Moment hierarchy for the spin-1/2 XXZ model in a field on the triangular kagome lattice with centred dodecagons, J = (1, 1, 1, 1), Δ = 2, h = 6

Spins 1/2 with Pauli matrices X, Y, Z sit on the infinite triangular kagome lattice with centred dodecagons. Its 2D cell has ten sites (A, B1 to B3, C1 to C6), and C4(−1,1) is C4 shifted by (−1,1) cells. Each cell's 30 bonds form four symmetry classes:
class 1, J₁ = 1: B1–C1, B1–C2, B1–C3, B1–C4, B2–C1, B2–C4(−1,1), B2–C5, B2–C6(−1,1), B3–C2(0,−1), B3–C3, B3–C5(0,−1), B3–C6 (making a connected net)
class 2, J₂ = 1: C1–C2, C1–C5, C2–C5, C3–C4, C3–C6, C4–C6 (making triangles)
class 3, J₃ = 1: A–B1, A–B1(−1,0), A–B2, A–B2(0,−1), A–B3, A–B3(−1,1) (spokes, making a connected net)
class 4, J₄ = 1: A–C1, A–C2(−1,0), A–C3, A–C4(−1,0), A–C5(0,−1), A–C6(−1,1) (spokes, making six-arm stars)
H = Σ J (XᵢXⱼ + YᵢYⱼ + Δ ZᵢZⱼ) − h Σ Zᵢ counts each bond once, with Δ = 2 and h = 6. Bound the ground-state energy per site, e.

Bounds and proved ranges are rounded outwards (lower ends down, upper ends up), and the levels in the term-by-term sum down. Gaps and percentages come from the printed numbers.

Let t₁, t₂, t₃, t₄ be the means of ⟨XX + YY⟩ over each class, z₁, z₂, z₃, z₄ those of ⟨ZZ⟩ over each class and m(A), m(B), m(C) those of ⟨Z⟩ over each letter's sites. Then e = 1.2 t₁ + 0.6 t₂ + 0.6 t₃ + 0.6 t₄ + 2.4 z₁ + 1.2 z₂ + 1.2 z₃ + 1.2 z₄ − 0.6 m(A) − 1.8 m(B) − 3.6 m(C). Averaged over spin rotations about z, a bond has ⟨XX⟩ = ⟨YY⟩ = t/2. Let each bond take the field 0.5 |J| from an A site, |J| from a B site and 1.2 |J| from a C site. One bond splits into blocks with ZZ = −1 and 1, with levels −2 ± √4.04, −0.2, 4.2 in class 1; −4, 0, −0.4, 4.4 in class 2; −2 ± √4.25, 0.5, 3.5 in class 3; −2 ± √4.49, 0.3, 3.7 in class 4. Term by term, e ≥ −(6/5) × 4.01 − (3/5) × 4 − (3/5) × 4.0616 − (3/5) × 4.119 > −12.1204.

Any state bounds e from above. These repeat a unit along the given cell vectors, perhaps with commuting or disjoint gates on top, so that interval arithmetic can evaluate them on the infinite lattice.
optimized unit | repeated by | e ≤
20 unentangled spins | (1,0) (1,−2) | −3.7501
ten spins with 30 commuting gates exp(−iθSᶻSᶻ), one a bond, in local axes | (1,0) (0,1) | −4.1299
one 10-site cluster | (1,0) (0,1) | −4.1531
one 16-site and one 4-site cluster joined by four 4-site gates | (1,0) (1,−2) | −4.2046

The matrix ⟨P†Q⟩ over any list of operators is positive semidefinite in every state. A ground state averaged over symmetries keeps its energy, so entries can be equated under translations and 12 point operations, and many vanish or coincide by spin symmetries and time reversal. Optimizing over the remaining entries, or moments, is a semidefinite program, whose dual certificate is verified in interval arithmetic. Lists are centred on A, B1 and C1, with 1 included, and reach is the sum of an operator's sites' distances from the centre, in bonds. For example, with A, B1, C1, B2 as sites 0 to 3, the matrix's real part includes
P \ Q | X₀ | X₁ | X₂ | iZ₀Y₂ | iZ₀Y₃
X₀ | 1 | (1/2)t₃ | (1/2)t₄ | (1/2)t₄ | (1/2)t₃
X₁ | (1/2)t₃ | 1 | (1/2)t₁ | 0 | 0
X₂ | (1/2)t₄ | (1/2)t₁ | 1 | −z₄ | 0
iZ₀Y₂ | (1/2)t₄ | 0 | −z₄ | 1 | (1/2)t₁
iZ₀Y₃ | (1/2)t₃ | 0 | 0 | (1/2)t₁ | 1

rung | operators added (how many at each centre) | moments | e ≥ | relative gap to −4.2046 | seconds
1 | X, Y, Z to reach 1 (39+21+18); H's own bond strings to reach 1 (36+18+15) | 79 | −5.0342 | 20% | <0.1
2 | X, Y, Z to reach 2 (93+81+60); H's own bond strings to reach 2 (72+36+30) | 475 | −5.0230 | 19% | 0.4
3 | other Pauli strings on bonds to reach 2 (144+72+60) | 810 | −4.6537 | 11% | 1
4 | X, Y, Z to reach 3 (237+153+144); H's own bond strings to reach 3 (162+114+87); other Pauli strings on bonds to reach 4 (432+348+258) | 3911 | −4.5556 | 8.3% | 36

Starting from rung 3's −4.6537, each group of operators is either dropped or extended by one shell, and the extensions' gains were used to choose rung 4:
operators | e ≥ if dropped | next reach (how many) | moments | e ≥ if extended
X, Y, Z | −5.2681 | 3 (237+153+144) | 1401 | −4.6285
H's own bond strings | −4.7202 | 3 (162+114+87) | 1580 | −4.6271
other Pauli strings on bonds | −5.0230 | 3 (324+228+174) | 1707 | −4.5739
Dropping X, Y, Z costs most, 0.6144 or 137% of that rung's gap. Of the extensions that were run, that of other Pauli strings on bonds gains most, 0.0798 or 18% of that rung's gap.

Rung 4 raises the −12.1204 found by hand to −4.5556, with a separate certificate that isn't printed. So −4.5556 ≤ e ≤ −4.2046, which is 0.4545 to 0.8055 below the unentangled state's −3.7501. Minimizing and maximizing a mean under rung 3 and e ≤ −4.2046 bounds it too.
symmetry-averaged mean | rung 4, uncertified | best trial state | proved range
t₁ | −0.287 | −0.126 | −0.871 to 0.217
t₂ | −0.452 | −0.624 | −0.667 to 0.582
t₃ | −0.275 | −0.201 | not run
t₄ | −0.386 | −0.189 | not run
z₁ | 0.079 | 0.300 | not run
z₂ | −0.186 | −0.276 | not run
z₃ | −0.411 | −0.842 | not run
z₄ | −0.554 | −0.353 | not run
m(A) | −0.393 | −0.892 | not run
m(B) | 0.653 | 0.929 | not run
m(C) | 0.392 | 0.351 | 0.006 to 0.899
XX on A–C2 (2 steps) | 0.082 | not run | −0.320 to 0.398
XX on A–A(1,0) (2 steps) | 0.025 | not run | −0.441 to 0.792
XX on A–B1(0,−1) (3 steps) | −0.137 | not run | −0.766 to 0.691
XX on A–C3(0,1) (3 steps) | 0.059 | not run | not run
XX on A–C4(0,1) (4 steps) | −0.059 | not run | not run

At other values of h, rung 3 and a state with commuting gates, its repeating unit and angles chosen afresh for each row, give these bounds, beside some of the rung's uncertified means:
h | e ≥ | e ≤ | relative gap | m(A) | m(B) | m(C) | XX on A–C2
0 | −3.4312 | −2.6130 | 31% | 0.00 | 0.00 | 0.00 | 0.15
2 | −3.5914 | −2.9061 | 24% | −0.24 | 0.27 | 0.16 | 0.14
4 | −4.0081 | −3.3147 | 21% | −0.32 | 0.41 | 0.29 | 0.13
8 | −5.5119 | −5.3350 | 3.3% | −0.41 | 0.76 | 0.48 | 0.08
10 | −6.9392 | −6.9345 | 0.068% | −0.92 | 0.99 | 0.99 | 0.01
14 | −10.1389 | −10.1336 | 0.052% | −0.92 | 0.99 | 0.99 | 0.01